Order of two Bloch levels at k = (0, 0, 1) in a body-centred tetragonal lattice with space group I4₁

A particle in the infinite continuum has H = −∇² + V, with

V = 1.5 C₁ + C₂ + 2 C₃
C₁ = cos x cos z − cos y sin z
C₂ = sin x sin y
C₃ = cos x cos y cos 2z

The coordinates are the phases bᵢ·r of the conventional cell's reciprocal basis, so ∇² = ∂x² + ∂y² + 0.75∂z², with energies in units of ħ²b₁²/2m. Reciprocal vectors G = (h, j, l) have integer entries with h + j + l even, and |G|² = h² + j² + 0.75l².

At Bloch vector k = (0, 0, 1), sector A is odd under (x, y, z) → (−y, x + π, z + π/2). Sector B is even under (−y, x + π, z + π/2). Bound their lowest levels, E_A and E_B, and Δ = E_B − E_A.

Bounds are rounded outwards (lower ones down, upper ones up). Percentages, and bounds on Δ for this V, come from the printed numbers.

Term by term V ≥ −(1.5×2 + 1×1 + 2×1) = −6, and subdividing the cell proves V ≥ v = −3.62.

Sector A has symmetrized waves of kinetic energy 1, 2.75, 2.75, …, of which 16 are needed.

function | kinetic energy t | mean square
f₁ = sin x + sin y | 1 | 1
f₂ = sin(x + y) sin z + sin(x − y) cos z | 2.75 | 1/2
f₃ = sin(x + y) cos z − sin(x − y) sin z | 2.75 | 1/2
f₄ = sin x sin 2z − sin y sin 2z | 4 | 1/2
f₅ = sin x cos 2z − sin y cos 2z | 4 | 1/2
f₆ = sin 2x sin z + sin 2y cos z | 4.75 | 1/2
f₇ = sin 2x cos z − sin 2y sin z | 4.75 | 1/2
f₈ = sin(2x + y) + sin(x − 2y) | 5 | 1
f₉ = sin(2x − y) − sin(x + 2y) | 5 | 1
f₁₀ = sin(2x + y) sin 2z − sin(x − 2y) sin 2z | 8 | 1/2
f₁₁ = sin(2x + y) cos 2z − sin(x − 2y) cos 2z | 8 | 1/2
f₁₂ = sin(2x − y) cos 2z + sin(x + 2y) cos 2z | 8 | 1/2
f₁₃ = sin(2x + 2y) sin z − sin(2x − 2y) cos z | 8.75 | 1/2
f₁₄ = sin 2x sin 3z − sin 2y cos 3z | 10.75 | 1/2
f₁₅ = sin 2x cos 3z + sin 2y sin 3z | 10.75 | 1/2
f₁₆ = sin(2x + 2y) sin 3z + sin(2x − 2y) cos 3z | 14.75 | 1/2

C₁f₁ = −(1/2) f₂ + (1/2) f₃ + (1/2) f₇
C₂f₁ = (1/2) f₁ − (1/4) f₈ + (1/4) f₉
C₃f₁ = (1/4) f₁₁ + (1/4) f₁₂
Vf₁ = 0.5 f₁ − 0.75 f₂ + 0.75 f₃ + 0.75 f₇ − 0.25 f₈ + 0.25 f₉ + 0.5 f₁₁ + 0.5 f₁₂
C₁f₂ = −(1/4) f₁ − (1/4) f₄ + (1/4) f₅ + (1/4) f₉ + (1/4) f₁₀ + (1/4) f₁₂
C₂f₂ = (1/4) f₆ − (1/4) f₇ − (1/4) f₁₃
C₃f₂ = −(1/8) f₆ + (1/8) f₇ − (1/8) f₁₃ + (1/8) f₁₄ + (1/8) f₁₅ + (1/8) f₁₆
Vf₂ = −0.375 f₁ − 0.375 f₄ + 0.375 f₅ + 0.375 f₉ + 0.375 f₁₀ + 0.375 f₁₂ − 0.5 f₁₃ + 0.25 f₁₄ + 0.25 f₁₅ + 0.25 f₁₆

So f₁ has energy θ = 1 + 0.5 = 1.5, and squared couplings (after normalization) w₂ = 0.75²/2 = 0.28125, w₃ = 0.75²/2 = 0.28125, w₇ = 0.75²/2 = 0.28125, w₈ = 0.25² = 0.0625, w₉ = 0.25² = 0.0625, w₁₁ = 0.5²/2 = 0.125 and w₁₂ = 0.5²/2 = 0.125. Orthogonal to f₁ and f₂, H ≥ t + v ≥ 2.75 − 3.62 = −0.87. So E = −1.01 is a lower bound if the Schur complement of H − E on f₁ and f₂ is nonnegative. Each other function lowers that by at most the product of its couplings over t + v − E, which leaves [[a, b], [b, c]], with
a = 2.51 − 0.28125/0.14 − 0.28125/2.14 − 0.125/2.39 − 0.25/5.39 ≥ 0.27
c = 1.88 − 0.140625/1.39 − 0.140625/2.39 − 0.140625/5.39 − 0.125/6.14 − 0.0625/8.14 − 0.03125/12.14 ≥ 1.663
|b| = |−0.375 − 0.09375/2.39 − 0.09375/5.39| ≤ 0.432
As a > 0 and ac ≥ b², E_A ≥ −1.01. From above, f₁ + u f₂ has energy (1.5 − 0.75 u + 1.375 u²)/(1 + 0.5 u²), and u = 0.52 gives E_A ≤ 1.31.

Sector B starts at t = 1, 2.75, 2.75, …, of which 16 are needed.

function | t | mean square
g₁ = sin x − sin y | 1 | 1
g₂ = sin(x + y) sin z − sin(x − y) cos z | 2.75 | 1/2
g₃ = sin(x + y) cos z + sin(x − y) sin z | 2.75 | 1/2
g₄ = sin x sin 2z + sin y sin 2z | 4 | 1/2
g₅ = sin x cos 2z + sin y cos 2z | 4 | 1/2
g₆ = sin 2x sin z − sin 2y cos z | 4.75 | 1/2
g₇ = sin 2x cos z + sin 2y sin z | 4.75 | 1/2
g₈ = sin(2x + y) − sin(x − 2y) | 5 | 1
g₉ = sin(2x − y) + sin(x + 2y) | 5 | 1
g₁₀ = sin(2x + y) sin 2z + sin(x − 2y) sin 2z | 8 | 1/2
g₁₁ = sin(2x + y) cos 2z + sin(x − 2y) cos 2z | 8 | 1/2
g₁₂ = sin(2x − y) cos 2z − sin(x + 2y) cos 2z | 8 | 1/2
g₁₃ = sin(2x + 2y) sin z + sin(2x − 2y) cos z | 8.75 | 1/2
g₁₄ = sin 2x sin 3z + sin 2y cos 3z | 10.75 | 1/2
g₁₅ = sin 2x cos 3z − sin 2y sin 3z | 10.75 | 1/2
g₁₆ = sin(2x + 2y) sin 3z − sin(2x − 2y) cos 3z | 14.75 | 1/2

C₁g₁ = −(1/2) g₂ − (1/2) g₃ + (1/2) g₇
C₂g₁ = −(1/2) g₁ − (1/4) g₈ + (1/4) g₉
C₃g₁ = (1/4) g₁₁ + (1/4) g₁₂
Vg₁ = −0.5 g₁ − 0.75 g₂ − 0.75 g₃ + 0.75 g₇ − 0.25 g₈ + 0.25 g₉ + 0.5 g₁₁ + 0.5 g₁₂
C₁g₂ = −(1/4) g₁ + (1/4) g₄ + (1/4) g₅ − (1/4) g₉ + (1/4) g₁₀ − (1/4) g₁₂
C₂g₂ = (1/4) g₆ + (1/4) g₇ − (1/4) g₁₃
C₃g₂ = −(1/8) g₆ − (1/8) g₇ − (1/8) g₁₃ + (1/8) g₁₄ − (1/8) g₁₅ + (1/8) g₁₆
Vg₂ = −0.375 g₁ + 0.375 g₄ + 0.375 g₅ − 0.375 g₉ + 0.375 g₁₀ − 0.375 g₁₂ − 0.5 g₁₃ + 0.25 g₁₄ − 0.25 g₁₅ + 0.25 g₁₆

Here θ = 1 − 0.5 = 0.5, and w₂ = 0.75²/2 = 0.28125, w₃ = 0.75²/2 = 0.28125, w₇ = 0.75²/2 = 0.28125, w₈ = 0.25² = 0.0625, w₉ = 0.25² = 0.0625, w₁₁ = 0.5²/2 = 0.125 and w₁₂ = 0.5²/2 = 0.125. Keeping g₁ and g₂, with E = −1.09 below 2.75 − 3.62:
a = 1.59 − 0.28125/0.22 − 0.28125/2.22 − 0.125/2.47 − 0.25/5.47 ≥ 0.088
c = 1.92 − 0.140625/1.47 − 0.140625/2.47 − 0.140625/5.47 − 0.125/6.22 − 0.0625/8.22 − 0.03125/12.22 ≥ 1.711
|b| = |−0.375 + 0.09375/2.47 + 0.09375/5.47| ≤ 0.32
As a > 0 and ac ≥ b², E_B ≥ −1.09. From above, g₁ + u g₂ has energy (0.5 − 0.75 u + 1.375 u²)/(1 + 0.5 u²), and u = 0.32 gives E_B ≤ 0.39.

So far −2.4 ≤ Δ ≤ 1.4, which leaves the order open. Now let P project on a sector's n functions of least kinetic energy, listed above or not. Ritz's upper bound ignores the rest. Schur's lower bound keeps the couplings to them, but lowers V to −3.62 among them. Aronszajn's lowers W = V + 3.62 ≥ 0 to WP(PWP)⁻¹PW, and also bounds the second level, which Temple's inequality needs.

sector | n | Ritz (upper) | Schur | Aronszajn | Temple | (upper − best lower)/splitting | time
A | 1 | 1.50 | −1.11 | −0.97 | no bound | 298% | 4 ms
A | 3 | 1.15 | 0.17 | 0.29 | no bound | 104% | 4 ms
A | 7 | 1.10 | 0.59 | 0.66 | −11.32 | 53% | 4 ms
A | 17 | 0.971 | 0.957 | 0.958 | 0.879 | 1.6% | 6 ms
A | 42 | 0.96234 | 0.96190 | 0.96192 | 0.95658 | 0.051% | 10 ms
A | 93 | 0.9619974 | 0.9619901 | 0.9619903 | 0.9618261 | 0.00086% | 24 ms
B | 1 | 0.50 | −1.24 | −1.07 | no bound | 189% | 4 ms
B | 3 | 0.28 | −0.19 | −0.11 | −10.89 | 47% | 4 ms
B | 7 | 0.185 | 0.083 | 0.090 | −0.171 | 11% | 4 ms
B | 17 | 0.1384 | 0.1303 | 0.1309 | 0.1111 | 0.90% | 6 ms
B | 42 | 0.13312 | 0.13296 | 0.13296 | 0.13196 | 0.019% | 9 ms
B | 93 | 0.1329913 | 0.1329877 | 0.1329878 | 0.1329501 | 0.00042% | 24 ms

Hence −0.8290096 ≤ Δ ≤ −0.8289990, and B is lower. Among all the levels at this k (uncertified), E_A is band 4 and E_B is band 3.

First-order perturbation theory gives Δ = −1. Second order gives 1.5 − 0.5625/1.75 − 0.28125/3.75 − 0.125/4 − 0.25/7 ≈ 1.037 for A, which is provably too high, by about 9.0% of |Δ|. For B it gives 0.5 − 0.5625/1.75 − 0.28125/3.75 − 0.125/4 − 0.25/7 ≈ 0.037, which is provably too low, by about 12% of |Δ|.

By Hellmann–Feynman, ⟨C⟩ is a level's slope in that term's amplitude. The means in the converged states are uncertified, and the last column is proved.

term | mean in f₁ | in state A | in g₁ | in state B | Δ without the term
C₁ | 0 | −0.53 | 0 | −0.39 | [−0.985, −0.984]
C₂ | 1/2 | 0.31 | −1/2 | −0.50 | [−0.000001, 0.000001]
C₃ | 0 | −0.06 | 0 | −0.04 | [−0.846, −0.845]